A one-dimensional cluster A₄B with contact forces

The real line holds four bosons A of mass 2 and one particle B of mass 1. H = Σpᵢ²/2mᵢ + Σgᵢⱼδ(xᵢ − xⱼ) over ten pairs (ħ = 1), where g(AA) = −1 and g(AB) = −1. Is A₄B stable, and where is the bottom E of its spectrum?

Decimal bounds, including those on the margin of stability, are rounded outwards (lower ones down, upper ones up). Percentages come from the printed bounds.

A pair of reduced mass μ has the cusp exp(−κ|x|), with κ = −μg: κ(AA) = 1 × 1 = 1 and κ(AB) = 1 × 2/3 = 2/3. So A₂ is bound at −½ × 1 × 1 = −1/2 and AB is bound at −½ × 2/3 × 1 = −1/3.

Hall–Post: the internal kinetic energy is the sum of the pairs' relative ones with weights (mᵢ + mⱼ)/9, and each weight divides that pair's energy. That gives E ≥ −6 × (1/2)/(4/9) − 4 × (1/3)/(1/3) = −43/4 = −10.7500.

Barta: E is at least the least Hψ/ψ of any positive ψ. The product ψ of the ten cusps cancels every δ, and decays in each gap at the rate a = Σκ of the pairs spanning it. With vᵢ = −∂ᵢ ln ψ/mᵢ, the three orderings up to reflection have
ordering | a | v | Hψ/ψ = −Σ½mv² | probability
AAAAB | 11/3, 16/3, 5, 8/3 | −11/6, −5/6, 1/6, 7/6, 8/3 | −121/36 − 25/36 − 1/36 − 49/36 − 32/9 = −9 | 44/91
AAABA | 11/3, 16/3, 5, 11/3 | −11/6, −5/6, 1/6, 4/3, 11/6 | −121/36 − 25/36 − 1/36 − 8/9 − 121/36 = −25/3 | 32/91
AABAA | 11/3, 16/3, 16/3, 11/3 | −11/6, −5/6, 0, 5/6, 11/6 | −121/36 − 25/36 − 25/36 − 121/36 = −73/9 | 15/91
The least value, in AAAAB, proves E ≥ −9. The probabilities go as 1/Πa, halved for AABAA with no separate mirror image, and averaging gives E ≤ −181/21 ≤ −8.6190.

The v need not be a gradient. Squaring ∂ᵢ + mᵢvᵢ proves E ≥ −max Σ½mv² whenever the separation speeds of two neighbours, before and after their exchange, add up to at least −2g: 2 for AA and 2 for AB. The optimum rounds to this, with v reversed and negated in mirror images.
ordering | v | Σ½mv²
AAAAB | −1.82, −0.82, 0.18, 1.18, 2.54 | 8.6354
AAABA | −1.85, −0.85, 0.15, 1.27, 1.91 | 8.62205
AABAA | −1.88, −0.88, 0, 0.88, 1.88 | 8.6176
In AAAAB, for instance, AA has 2 × 1 = 2 and AB has 1.36 + 0.64 = 2 with AAABA. Hence E ≥ −8.6354.

For an upper bound, let the rate in a gap depend freely on the two groups that it separates: a = 3.7 for A–A₃B, 2.6 for B–A₄, 5.4 for A₂–A₂B and 5 for AB–A₃.
ordering | probability | v | Σ½mv² | contacts Σga
AAAAB | 0.4931 | −1.85, −0.85, 0.2, 1.2, 2.6 | 9.005 | −3.7 − 5.4 − 5 − 2.6 = −16.7
AAABA | 0.3465 | −1.85, −0.85, 0.2, 1.3, 1.85 | 8.453 | −3.7 − 5.4 − 5 − 3.7 = −17.8
AABAA | 0.1604 | −1.85, −0.85, 0, 0.85, 1.85 | 8.290 | −3.7 − 5.4 − 5.4 − 3.7 = −18.2
The unrounded entries give E ≤ −8.6229, and sums of 3, 8 and 24 such functions, with identical particles told apart and then symmetrized, give −8.6242, −8.6249 and −8.6252 (4.8 s).

Against E ≤ −8.6252, relative gaps are 25% for Hall–Post, 4.3% for Barta and 0.035% for the unrounded v, whose bound is −8.6282 (9 ms). Uncertified, the optimum's multipliers (and the trial state) give probability 0.508 (0.500) to AAAAB, 0.337 (0.342) to AAABA and 0.155 (0.158) to AABAA, while ⟨δ⟩ is 1.87 (1.88) for AA and 1.50 (1.50) for AB.

The same bound on the fragments gives thresholds of −5 for B + A₄, at least −4.1478 for A + A₃B, −7/3 for AB + A₃ and at least −2.0496 for A₂ + A₂B. So A₄B is stable, by at least 3.6252 and at most 3.6282, against B + A₄.